Stability against breakup of charges (+2, −2, +1, −1) of masses (10, 3, 1, 1) in a plane

Four point charges move in a continuous plane, with H = Σ pᵢ²/2mᵢ + Σᵢ<ⱼ qᵢqⱼ/rᵢⱼ and ħ = 1. Particles 1 to 4 have charges +2, −2, +1, −1 and masses 10, 3, 1, 1. E is the bottom of the spectrum, at zero total momentum. Labels such as 12 name groups of particles. Is there a bound state, and by how much?

All bounds are rounded outwards (lower ones down, upper ones up). Percentages come from the printed numbers and, except the first trial function's, are rounded down.

By the HVZ theorem the continuum starts at the lowest breakup into two fragments. A trial energy proves binding only against lower bounds on those. A fragment with no attraction counts as 0, and a pair with attraction −g/r and ν = 1/mᵢ + 1/mⱼ has −2g²/ν. Triples are bounded below by a verified local energy (Barta) or by their pairs. Upper bounds come from Gaussians or from their own breakups. Rounded outwards:
12: g = 4, ν = 13/30, energy [−73.84616, −73.84615]
14: g = 2, ν = 1.1, energy [−7.27273, −7.27272]
23: g = 2, ν = 4/3, energy −6
34: g = 1, ν = 2, energy −1
123: [−74.01536, −73.84615], not shown to be below its pair 12
124: [−73.96992, −73.84615], not shown to be below its pair 12
134: [−7.28560, −7.27272], not shown to be below its pair 14
234: [−6.01168, −6.00000], not shown to be below its pair 23

The breakups are:
fragments | their charges | energy
12 + 34 | 0, 0 | [−74.84616, −74.84615]
124 + 3 | −1, +1 | [−73.96992, −73.84615]
123 + 4 | +1, −1 | [−74.01536, −73.84615]
14 + 23 | +1, −1 | [−13.27273, −13.27272]
134 + 2 | +2, −2 | [−7.28560, −7.27272]
234 + 1 | −2, +2 | [−6.01168, −6.00000]
13 + 24 | +3, −3 | 0
The lowest is 12 + 34.

A first trial function is exp(−Σ aᵢⱼrᵢⱼ²), with a₁₂ = 130, a₁₄ = 0.035, a₂₃ = 0.024, a₃₄ = 0.38 and the rest zero. Its kinetic energy is Σaν ≈ (130 × 13/30 + 0.035 × 1.1 + 0.024 × 4/3 + 0.38 × 2) ≈ 57.2. Each ⟨1/r⟩ is √(2π/Ω), where Ω is the pair's resistance in a network of conductances aᵢⱼ: Ω₁₂ = 0.007691, Ω₁₃ = 17.84, Ω₁₄ = 17.37, Ω₂₃ = 17.84, Ω₂₄ = 17.37, Ω₃₄ = 2.537. The potential energy is −4 × 28.58 + 2 × 0.5935 − 2 × 0.6014 − 2 × 0.5935 + 2 × 0.6014 − 1.574 ≈ −115.9. The total, about −58.7, is 22% short of −74.84616.

Sums of such Gaussians, with every aᵢⱼ locally optimized as a random search adds terms, under a growing cap on their widths, give in ball arithmetic the upper bounds U. Margins are relative, and rounded down.
Gaussians | U | margin below −74.84616 | seconds
1 | −58.781 | −21.5% | 0.06
3 | −73.637 | −1.62% | 0.2
8 | −74.709 | −0.184% | 0.7
20 | −74.83774 | −0.0113% | 1.3
60 | −74.84587 | −3.88×10⁻⁴% | 2.4
200 | −74.84588 | −3.75×10⁻⁴% | 7.3

The best U stays 2.7×10⁻⁴ above the fragments' upper bound, with ⟨r₂₃⟩ = 25 in the last trial state. So no binding is found, though these bounds don't exclude it. A separate splitting of H into triples gives E ≥ −75.23, so the binding energy is at most 0.384.